Local-energy lower bounds in the ¹S sector of a bulk trion X⁻ with masses 1 : 1 : 8

Particles 1 and 2 are electrons of mass 1, and 3 is a hole of mass 8. They move in a continuous medium with parabolic bands and 1/r potentials. With ħ = e²/ε = 1,
H = p₁²/2 + p₂²/2 + p₃²/16 − 1/r₁ − 1/r₂ + 1/r₁₂,
where r₁ and r₂ are measured from particle 3 and p₃ = −p₁ − p₂.
The ¹S sector has L = 0, even parity and symmetry in the positions of 1 and 2. Its continuum starts at E∞ = −4/9, the 1s energy of the exciton (1, 3), whose reduced mass is 8/9. Bound the bottom E₁ of its spectrum from below without knowing any higher level, with gaps relative to |E∞|.

Bounds and the final range are rounded outwards (lower ends down, upper ends up). Gaps come from the printed numbers.

Barta's inequality. Take φ = exp(−S), which needn't be normalizable. Writing ψ = φf gives ⟨H⟩ = ∫ |φ|² Σᵢ|∇ᵢf|²/(2mᵢ) + ⟨Hφ/φ⟩, so E₁ is at least the infimum of the local energy Hφ/φ = V + Σᵢ(ΔᵢS − |∇ᵢS|²)/(2mᵢ). The poles of the potential V cancel if S's slope in each distance is exactly that pair's reduced mass times its attraction, here (8/9) × 1 and −0.5 × 1. That gives S₀ = (8/9)r₁ + (8/9)r₂ − 0.5r₁₂ and, with θᵢ the angle at particle i,
Hφ/φ = −41/36 + (4/9) cos θ₁ + (4/9) cos θ₂ − (8/81) cos θ₃.
This is least on a straight line, since a stationary triangle would need all three cosines' coefficients to share a strict sign. With particle 1, 2 or 3 in the middle it is −401/324, −401/324 or −49/324, so E₁ ≥ −401/324. Dropping the repulsion and p₃² gives −1, which is better. From above, 154 Hylleraas terms give E₁ ≤ −0.46648.

Cubic corrections. Take S = S₀ + P/(ℓ² + r₁² + r₂²) with ℓ = 4, where the cubic P leaves those slopes unchanged wherever two particles meet. Hφ/φ is concave in P, so the best P solves a convex problem. Its terms were dropped one at a time, always the one least missed on a sample of triangles. The table admits them in the reverse order, and gives the best bound so far:
term added | E₁ ≥ | gap/|E∞|
(r₁ + r₂)(r₁r₂ − r₁₂²) | −401/324 | 1.7
r₁₂² | −0.964 | 1.1
(r₁³ + r₂³) | −0.785 | 0.72
r₁₂³ | −0.772 | 0.69
[r₁r₂(r₁ + r₂ − r₁₂) + r₁₂(r₁² + r₂²)/2] | −0.697 | 0.52
(r₁² + r₂²) | −0.667 | 0.45
With all the terms, ℓ = 0.4 gives −0.785, ℓ = 1 gives −0.73 and ℓ = 9 gives −0.782.

Certificates. Clearing denominators turns Hφ/φ − E into a polynomial of degree 11, and its Bernstein coefficients are checked to be nonnegative on boxes of size and shape that cover all triangles, however large. With P's coefficients rounded, which can cost a little,
P = 0.89r₁₂² − 0.27(r₁ + r₂)(r₁r₂ − r₁₂²) proves E₁ ≥ −0.964;
P = 1.5r₁₂² − 0.35(r₁³ + r₂³) − 0.12(r₁ + r₂)(r₁r₂ − r₁₂²) proves E₁ ≥ −0.793;
P = 0.884(r₁² + r₂²) + 1.08r₁₂² − 0.716(r₁³ + r₂³) − 0.353r₁₂³ − 0.546(r₁ + r₂)(r₁r₂ − r₁₂²) + 0.599[r₁r₂(r₁ + r₂ − r₁₂) + r₁₂(r₁² + r₂²)/2] proves E₁ ≥ −0.668. On a few triangles, the local energy of S₀ compares as follows with that for the last P, whose three parts use the unrounded slopes:
r₁, r₂, r₁₂ | Hφ/φ for S₀ | S's three slopes | V | terms linear in S | quadratic term | Hφ/φ
1, 2, 1 | −1.24 | 0.884, 0.707, −0.277 | −0.500 | 0.857 | −0.925 | −0.568
1, 2, 2 | −0.66 | 0.906, 0.759, −0.170 | −1.00 | 1.22 | −0.69 | −0.47
1, 2, 3 | −0.15 | 0.975, 0.852, −0.163 | −1.167 | 1.431 | −0.568 | −0.304
2, 3, 4 | −0.42 | 0.840, 0.621, −0.0229 | −0.58 | 0.52 | −0.57 | −0.63
3, 4, 5 | −0.52 | 0.711, 0.475, 0.0572 | −0.38 | 0.25 | −0.46 | −0.59
6, 8, 10 | −0.52 | 0.635, 0.300, 0.102 | −0.19 | 0.07 | −0.35 | −0.47

What holds the cubic bound down at ℓ = 4. The dual optimum (uncertified) is a distribution over the triangles where Hφ/φ is least, here with r₁ ≤ r₂. Each row merges nearby triangles and shows the heaviest:
weight | r₁, r₂, r₁₂
53% | 2.86, 2.90, 5.03
25% | 0.952, 0.952, ≈ 0 (flat)
17% | infinitely large, as ≈ 0 : 1.00 : 1.00 (flat)
5% | ≈ 0, 2.33, 2.33 (flat)
< 1% | all others

Higher degrees. Take S = S₀ + P/(ℓ² + r₁² + r₂²)ⁿ, with P of degree 2n + 1 and ℓ from a coarse scan:
n | coefficients | ℓ | E₁ ≥ | gap/|E∞| | seconds
1 | 6 | 4 | −0.667 | 0.45 | 0.3
2 | 23 | 4 | −0.5047 | 0.086 | 2
3 | 55 | 2 | −0.477 | 0.024 | 9
4 | 106 | 2 | −0.46908 | 0.0059 | 40
So −0.46908 ≤ E₁ ≤ −0.46648. The binding energy lies between 0.02203 and 0.02464.